Binary alloy on the hcp lattice, with V₁, V₁′, V₃ and W

The infinite hcp lattice consists of the integer points (x, y, z) with x − y ≡ 0 mod 3 for even z and x − y ≡ 1 mod 3 for odd z, with metric R² = x² + xy + y² + 2z². Each site has an occupation n = 0 or 1, and H = Σ V nᵢnⱼ + Σ W nᵢnⱼnₖ, counting each pair once, with couplings labelled by symmetry class. A solute atom has n = 1, and a host atom n = 0. W acts on every image of the equilateral triangle (0,0,0), (1,1,0), (−1,2,0) (1 per site).

class | R² | example | pairs per site
1 | 3 | (0,0,0) to (1,1,0), Δz = 0 | 3
1′ | 3 | (0,0,0) to (1,0,1), Δz = ±1 | 3
3 | 8 | (0,0,0) to (0,0,2) | 1

Bound the least energy per site E₀ at each concentration θ from 0 to 1, for (V₁, V₁′, V₃, W) = (−12, 3, 4, 2), (−10, 2, 4, 1), (5, 5, −2, 1), (5, 2, −1, −3), (4, 1, −2, 1), (5, −3, −2, 1), (8, 1, 1, −4), (6, 6, 3, −1) and (8, −9, 7, 3).

With spatial averages θ = ⟨n⟩, P = ⟨nᵢnⱼ⟩ and T = ⟨nᵢnⱼnₖ⟩, the energy per site is E = 3V₁P₁ + 3V₁′P₁′ + V₃P₃ + WT. An inequality that holds in every state of a small cluster can be averaged over all the cluster's symmetry images. That makes it a linear constraint on these moments in any configuration, periodic or not. Below, a, b, c, … are the values on a cluster's sites, in order, and brackets give the classes of their pairs. Coexisting domains of two structures attain the chord between their points (θ, E). Kanamori's method proves a chord to be E₀ by writing E minus the chord as a sum of nonnegative terms.

For (−12, 3, 4, 2), E = −36P₁ + 9P₁′ + 4P₃ + 2T. A search of periodic cells suggests these structures, with moments (θ, P₁, P₁′, P₃, T):
I: the pure host; (0, 0, 0, 0, 0); E = 0
II: solute atoms only where z ≡ 0 mod 3 (6-site cell, space group P6₃/mmc); (1/3, 1/3, 0, 0, 1/3); E = −34/3
III: solute atoms only where z ≡ 0 mod 2 (2-site cell, space group P-6m2); (1/2, 1/2, 0, 1/2, 1/2); E = −15
IV: host atoms only where z ≡ 0 mod 3 (6-site cell, space group P6₃/mmc); (2/3, 2/3, 1/3, 1/3, 2/3); E = −55/3
V: the pure solute; (1, 1, 1, 1, 1); E = −21

On the equilateral triangle a (0,0,0), b (1,1,0), c (−1,2,0) [all pairs in class 1; abc in T], ⟨ab(1−c) + ac(1−b) + bc(1−a)⟩ = 3P₁ − 3T, so L₁ = P₁ − T ≥ 0.
On the sites of L₁, ⟨a(1−b)(1−c) + b(1−a)(1−c) + c(1−a)(1−b)⟩ = 3θ − 6P₁ + 3T, so L₂ = θ − 2P₁ + T ≥ 0.
Chord I–II is exact, as E + 34θ = 32L₁ + 34L₂ + 9P₁′ + 4P₃ ≥ 0.
On the triangle a (0,0,0), b (1,0,1), c (0,0,2) [ab, bc in class 1′; ac in 3], the integer N = a+b+c has ⟨N⟩ = 3θ and ⟨N²⟩ = 3θ + 4P₁′ + 2P₃, so (N−1)(N−2) ≥ 0 gives L₃ = 1 − 3θ + 2P₁′ + P₃ ≥ 0.
Chord II–III is exact, as E − (−22θ − 4) = 32L₁ + 34L₂ + 4L₃ + P₁′ ≥ 0.
On (0,0,0), (1,0,1) [in class 1′], L₄ = ⟨(1−a)(1−b)⟩ = 1 − 2θ + P₁′ ≥ 0.
Chord III–IV is exact, as E − (−20θ − 5) = 32L₁ + 34L₂ + 4L₃ + L₄ ≥ 0.
On (0,0,0), (0,0,2) [in class 3], L₅ = ⟨(1−a)(1−b)⟩ = 1 − 2θ + P₃ ≥ 0.
Chord IV–V is exact, as E − (−8θ − 13) = 32L₁ + 34L₂ + 9L₄ + 4L₅ ≥ 0.

The formation energies E + 21θ are −13/3 (II), −9/2 (III) and −13/3 (IV). A linear program at fixed θ also bounds E₀, starting from the range that the one-site moment leaves each term alone (Fréchet's inequalities). The table gives its bound at the θ of II, III and IV as larger clusters are admitted, and the worst gap there, relative to the 19/2 by which III beats a random arrangement with the same θ, which has E = −11/2.

θ | 1/3 | 1/2 | 2/3 | gap
each term alone (Fréchet) | −12 | −18 | −59/3 | 32%
plus L on ≤ 3 sites | −34/3 | −15 | −55/3 | 0

For (−10, 2, 4, 1), E = −30P₁ + 6P₁′ + 4P₃ + T. The candidates are:
I: θ = 0, E = 0
II: θ = 1/3, E = −29/3
VI: solute atoms only where z ≡ 0, 1 mod 4 (4-site cell, space group P-3m1); (1/2, 1/2, 1/4, 0, 1/2); E = −13
IV: θ = 2/3, E = −16
V: θ = 1, E = −19

Chord I–II is exact, as E + 29θ = 28L₁ + 29L₂ + 6P₁′ + 4P₃ ≥ 0.
Chord II–VI is exact, as E − (−20θ − 3) = 28L₁ + 29L₂ + 3L₃ + P₃ ≥ 0.
Chord VI–IV is exact, as E − (−18θ − 4) = 28L₁ + 29L₂ + 3L₃ + L₅ ≥ 0.
Chord IV–V is exact, as E − (−9θ − 10) = 28L₁ + 29L₂ + 6L₄ + 4L₅ ≥ 0.
The formation energies E + 19θ are −10/3 (II), −7/2 (VI) and −10/3 (IV). At θ = 1/2 the linear program's bound, with Fréchet's inequalities always kept, drops from −13 to −27/2 without L₂ and −29/2 without L₃. No other single L matters there.

For (5, 5, −2, 1), E = 15P₁ + 15P₁′ − 2P₃ + T. The candidates are:
I: θ = 0, E = 0
VII: solute atoms only at (0,0,0), (0,2,1), with periods (0,0,2), (2,2,0), (−2,4,0) (8-site cell, D0₁₉ order); (1/4, 0, 0, 1/4, 0); E = −1/2
VIII: solute atoms only where x + y ≡ 0 mod 2 (4-site cell, B19 order); (1/2, 1/6, 1/6, 1/2, 0); E = 4
IX: host atoms only where y ≡ 0 mod 3 (6-site cell, space group Cmcm); (2/3, 1/3, 4/9, 2/3, 0); E = 31/3
X: host atoms only at (0,0,0), (0,2,1), with periods (0,0,2), (2,2,0), (−2,4,0) (8-site cell, D0₁₉ order); (3/4, 1/2, 1/2, 3/4, 1/4); E = 55/4
V: θ = 1, E = 29

On the sites of L₅, L₆ = ⟨b(1−a)⟩ = θ − P₃ ≥ 0.
Chord I–VII is exact, as E + 2θ = 2L₆ + 15P₁ + 15P₁′ + T ≥ 0.
On the regular tetrahedron a (2,−1,0), b (0,0,0), c (1,1,0), d (1,0,1) [ab, ac, bc in 1; ad, bd, cd in 1′], N = a+b+c+d has ⟨N⟩ = 4θ and ⟨N²⟩ = 4θ + 6P₁ + 6P₁′, so (N−1)(N−2) ≥ 0 gives L₇ = 1 − 4θ + 3P₁ + 3P₁′ ≥ 0.
Chord VII–VIII is exact, as E − (18θ − 5) = 2L₆ + 5L₇ + T ≥ 0.
On the sites of L₇, N = a+b+c+d has ⟨N⟩ = 4θ and ⟨N²⟩ = 4θ + 6P₁ + 6P₁′, so (N−2)(N−3) ≥ 0 gives L₈ = 3 − 8θ + 3P₁ + 3P₁′ ≥ 0.
Chord VIII–IX is exact, as E − (38θ − 15) = 2L₆ + 5L₈ + T ≥ 0.
On (0,0,0), (1,1,0) [in class 1], L₉ = ⟨(1−a)(1−b)⟩ = 1 − 2θ + P₁ ≥ 0.
Chord IX–X is exact, as E − (41θ − 17) = L₂ + 2L₆ + 5L₈ + 2L₉ ≥ 0.
Chord X–V is exact, as E − (61θ − 32) = L₂ + 15L₄ + 2L₆ + 17L₉ ≥ 0.
The formation energies E − 29θ are −31/4 (VII), −21/2 (VIII), −9 (IX) and −8 (X).

For (5, 2, −1, −3), E = 15P₁ + 6P₁′ − P₃ − 3T. The candidates are:
I: θ = 0, E = 0
VII: θ = 1/4, E = −1/4
XI: solute atoms only where x + y ≡ 0 mod 3 (6-site cell, space group Cmcm); (1/3, 0, 1/9, 1/3, 0); E = 1/3
VIII: θ = 1/2, E = 3
X: θ = 3/4, E = 9
V: θ = 1, E = 17

Chord I–VII is exact, as E + θ = 3L₁ + L₆ + 12P₁ + 6P₁′ ≥ 0.
Chord VII–XI is exact, as E − (7θ − 2) = 3L₁ + L₆ + 2L₇ + 6P₁ ≥ 0.
On the sites of L₁, L₁₀ = ⟨(1−a)(1−b)(1−c)⟩ = 1 − 3θ + 3P₁ − T ≥ 0.
Chord XI–VIII is exact, as E − (16θ − 5) = L₆ + 2L₇ + 3L₁₀ ≥ 0.
Chord VIII–X is exact, as E − (24θ − 9) = L₆ + 2L₈ + 3L₁₀ ≥ 0.
Chord X–V is exact, as E − (32θ − 15) = 6L₄ + L₆ + 6L₉ + 3L₁₀ ≥ 0.
The formation energies E − 17θ are −9/2 (VII), −16/3 (XI), −11/2 (VIII) and −15/4 (X). At θ = 1/3 the linear program's bound drops from 1/3 to −1/3 without L₇. No other single L matters there.

For (4, 1, −2, 1), E = 12P₁ + 3P₁′ − 2P₃ + T. The candidates are:
I: θ = 0, E = 0
VII: θ = 1/4, E = −1/2
XI: θ = 1/3, E = −1/3
VIII: θ = 1/2, E = 3/2
IX: θ = 2/3, E = 4
X: θ = 3/4, E = 25/4
V: θ = 1, E = 14

Chord I–VII is exact, as E + 2θ = 2L₆ + 12P₁ + 3P₁′ + T ≥ 0.
Chord VII–XI is exact, as E − (2θ − 1) = 2L₆ + L₇ + 9P₁ + T ≥ 0.
Chord XI–VIII is exact, as E − (11θ − 4) = 2L₆ + L₇ + 3L₁₀ + 4T ≥ 0.
Chord VIII–IX is exact, as E − (15θ − 6) = 2L₆ + L₈ + 3L₁₀ + 4T ≥ 0.
Chord IX–X is exact, as E − (27θ − 14) = L₂ + 2L₆ + L₈ + 11L₉ ≥ 0.
Chord X–V is exact, as E − (31θ − 17) = L₂ + 3L₄ + 2L₆ + 14L₉ ≥ 0.
The formation energies E − 14θ are −4 (VII), −5 (XI), −11/2 (VIII), −16/3 (IX) and −17/4 (X). At θ = 2/3 the linear program's bound drops from 4 to 11/3 without L₈. No other single L matters there.

For (5, −3, −2, 1), E = 15P₁ − 9P₁′ − 2P₃ + T. The candidates are:
I: θ = 0, E = 0
XI: θ = 1/3, E = −5/3
XII: solute atoms only where x + y + z ≡ 0 mod 2 (4-site cell, space group Pmmn); (1/2, 1/6, 1/3, 1/2, 0); E = −3/2
IX: θ = 2/3, E = −1/3
V: θ = 1, E = 5

On the sites of L₇, N = a+b+c−d has ⟨N⟩ = 2θ and ⟨N²⟩ = 4θ + 6P₁ − 6P₁′, so N(N−1) ≥ 0 gives L₁₁ = θ + 3P₁ − 3P₁′ ≥ 0.
Chord I–XI is exact, as E + 5θ = 2L₆ + 3L₁₁ + 6P₁ + T ≥ 0.
Chord XI–XII is exact, as E − (θ − 2) = 2L₆ + 2L₁₀ + 3L₁₁ + 3T ≥ 0.
On the sites of L₇, N = a+b+c−d has ⟨N⟩ = 2θ and ⟨N²⟩ = 4θ + 6P₁ − 6P₁′, so (N−1)(N−2) ≥ 0 gives L₁₂ = 1 − θ + 3P₁ − 3P₁′ ≥ 0.
Chord XII–IX is exact, as E − (7θ − 5) = 2L₆ + 2L₁₀ + 3L₁₂ + 3T ≥ 0.
Chord IX–V is exact, as E − (16θ − 11) = L₂ + 2L₆ + 8L₉ + 3L₁₂ ≥ 0.
The formation energies E − 5θ are −10/3 (XI), −4 (XII) and −11/3 (IX). At θ = 1/2 the linear program's bound drops from −3/2 to −2 without L₁₀. No other single L matters there.

For (8, 1, 1, −4), E = 24P₁ + 3P₁′ + P₃ − 4T. The candidates are:
I: θ = 0, E = 0
XIII: solute atoms only where 2x − z ≡ 0 mod 5 (10-site cell, space group C2/c); (1/5, 0, 0, 0, 0); E = 0
XIV: solute atoms only where x + z ≡ 0 mod 3 (6-site cell, space group C2/c); (1/3, 0, 1/9, 0, 0); E = 1/3
XV: solute atoms only where 2x − z ≡ 0, 1 mod 5 (10-site cell, space group C2/c); (2/5, 1/15, 2/15, 0, 0); E = 2
XVI: solute atoms only where 2x + 2y + z ≡ 0, 3 mod 4 (4-site cell, space group C2/m); (1/2, 1/6, 1/4, 0, 0); E = 19/4
XVII: host atoms only where 2x − z ≡ 0, 1 mod 5 (10-site cell, space group C2/c); (3/5, 4/15, 1/3, 1/5, 0); E = 38/5
XVIII: host atoms only where x + z ≡ 0 mod 3 (6-site cell, space group C2/c); (2/3, 1/3, 4/9, 1/3, 0); E = 29/3
XIX: host atoms only where 2x − z ≡ 0 mod 5 (10-site cell, space group C2/c); (4/5, 3/5, 3/5, 3/5, 2/5); E = 76/5
V: θ = 1, E = 24

Chord I–XIII is exact, as E = 4L₁ + 20P₁ + 3P₁′ + P₃ ≥ 0.
On the triangular bipyramid a (1,0,−1), b (2,−1,0), c (0,0,0), d (1,1,0), e (1,0,1) [bc, bd, cd in 1; ab, ac, ad, be, ce, de in 1′; ae in 3], N = a+b+c+d+e has ⟨N⟩ = 5θ and ⟨N²⟩ = 5θ + 6P₁ + 12P₁′ + 2P₃, so (N−1)(N−2) ≥ 0 gives L₁₃ = 1 − 5θ + 3P₁ + 6P₁′ + P₃ ≥ 0.
Chord XIII–XIV is exact, as E − ((5/2)θ − 1/2) = 4L₁ + (1/2)L₁₃ + (37/2)P₁ + (1/2)P₃ ≥ 0.
Chord XIV–XV is exact, as E − (25θ − 8) = (15/2)L₁₀ + (1/2)L₁₃ + (1/2)P₃ + (7/2)T ≥ 0.
On the sites of L₁₃, N = a+b+c+d+e has ⟨N⟩ = 5θ and ⟨N²⟩ = 5θ + 6P₁ + 12P₁′ + 2P₃, so (N−2)(N−3) ≥ 0 gives L₁₄ = 3 − 10θ + 3P₁ + 6P₁′ + P₃ ≥ 0.
Chord XV–XVI is exact, as E − ((55/2)θ − 9) = (15/2)L₁₀ + (1/2)L₁₄ + (1/2)P₃ + (7/2)T ≥ 0.
Chord XVI–XVII is exact, as E − ((57/2)θ − 19/2) = (1/2)L₅ + (15/2)L₁₀ + (1/2)L₁₄ + (7/2)T ≥ 0.
Chord XVII–XVIII is exact, as E − (31θ − 11) = L₅ + L₈ + 7L₁₀ + 3T ≥ 0.
On the sites of L₁₃, N = a+b+c+d+e has ⟨N⟩ = 5θ and ⟨N²⟩ = 5θ + 6P₁ + 12P₁′ + 2P₃, so (N−3)(N−4) ≥ 0 gives L₁₅ = 6 − 15θ + 3P₁ + 6P₁′ + P₃ ≥ 0.
Chord XVIII–XIX is exact, as E − ((83/2)θ − 18) = (1/2)L₅ + (21/2)L₉ + 4L₁₀ + (1/2)L₁₅ ≥ 0.
Chord XIX–V is exact, as E − (44θ − 20) = 3L₄ + L₅ + 12L₉ + 4L₁₀ ≥ 0.
The formation energies E − 24θ are −24/5 (XIII), −23/3 (XIV), −38/5 (XV), −29/4 (XVI), −34/5 (XVII), −19/3 (XVIII) and −4 (XIX).

For (6, 6, 3, −1), E = 18P₁ + 18P₁′ + 3P₃ − T. The candidates are:
I: θ = 0, E = 0
XIII: θ = 1/5, E = 0
XIV: θ = 1/3, E = 2
XV: θ = 2/5, E = 18/5
XVII: θ = 3/5, E = 57/5
XVIII: θ = 2/3, E = 15
XIX: θ = 4/5, E = 23
V: θ = 1, E = 38

Chord I–XIII is exact, as E = L₁ + 17P₁ + 18P₁′ + 3P₃ ≥ 0.
Chord XIII–XIV is exact, as E − (15θ − 3) = L₁ + 3L₁₃ + 8P₁ ≥ 0.
Chord XIV–XV is exact, as E − (24θ − 6) = 3L₁₀ + 3L₁₃ + 2T ≥ 0.
Chord XV–XVII is exact, as E − (39θ − 12) = 3L₁₀ + 3L₁₄ + 2T ≥ 0.
Chord XVII–XVIII is exact, as E − (54θ − 21) = 3L₁₀ + 3L₁₅ + 2T ≥ 0.
Chord XVIII–XIX is exact, as E − (60θ − 25) = 6L₉ + L₁₀ + 3L₁₅ ≥ 0.
Chord XIX–V is exact, as E − (75θ − 37) = 18L₄ + 3L₅ + 15L₉ + L₁₀ ≥ 0.
The formation energies E − 38θ are −38/5 (XIII), −32/3 (XIV), −58/5 (XV), −57/5 (XVII), −31/3 (XVIII) and −37/5 (XIX). At θ = 2/5 the linear program's bound drops from 18/5 to 53/15 without L₁₀. No other single L matters there.

For (8, −9, 7, 3), E = 24P₁ − 27P₁′ + 7P₃ + 3T. The candidates are:
I: θ = 0, E = 0
XIV: θ = 1/3, E = −3
XVI: θ = 1/2, E = −11/4
XVIII: θ = 2/3, E = −5/3
V: θ = 1, E = 7

On the sites of L₁₃, N = b+c+d−a−e has ⟨N⟩ = θ and ⟨N²⟩ = 5θ + 6P₁ − 12P₁′ + 2P₃, so N(N−1) ≥ 0 gives L₁₆ = 2θ + 3P₁ − 6P₁′ + P₃ ≥ 0.
Chord I–XIV is exact, as E + 9θ = (9/2)L₁₆ + (21/2)P₁ + (5/2)P₃ + 3T ≥ 0.
Chord XIV–XVI is exact, as E − ((3/2)θ − 7/2) = (7/2)L₁₀ + (9/2)L₁₆ + (5/2)P₃ + (13/2)T ≥ 0.
Chord XVI–XVIII is exact, as E − ((13/2)θ − 6) = (5/2)L₅ + (7/2)L₁₀ + (9/2)L₁₆ + (13/2)T ≥ 0.
Chord XVIII–V is exact, as E − (26θ − 19) = 3L₂ + 7L₅ + 3L₉ + 9L₁₂ ≥ 0.
The formation energies E − 7θ are −16/3 (XIV), −25/4 (XVI) and −19/3 (XVIII).

The searches whose results were kept took 1 s.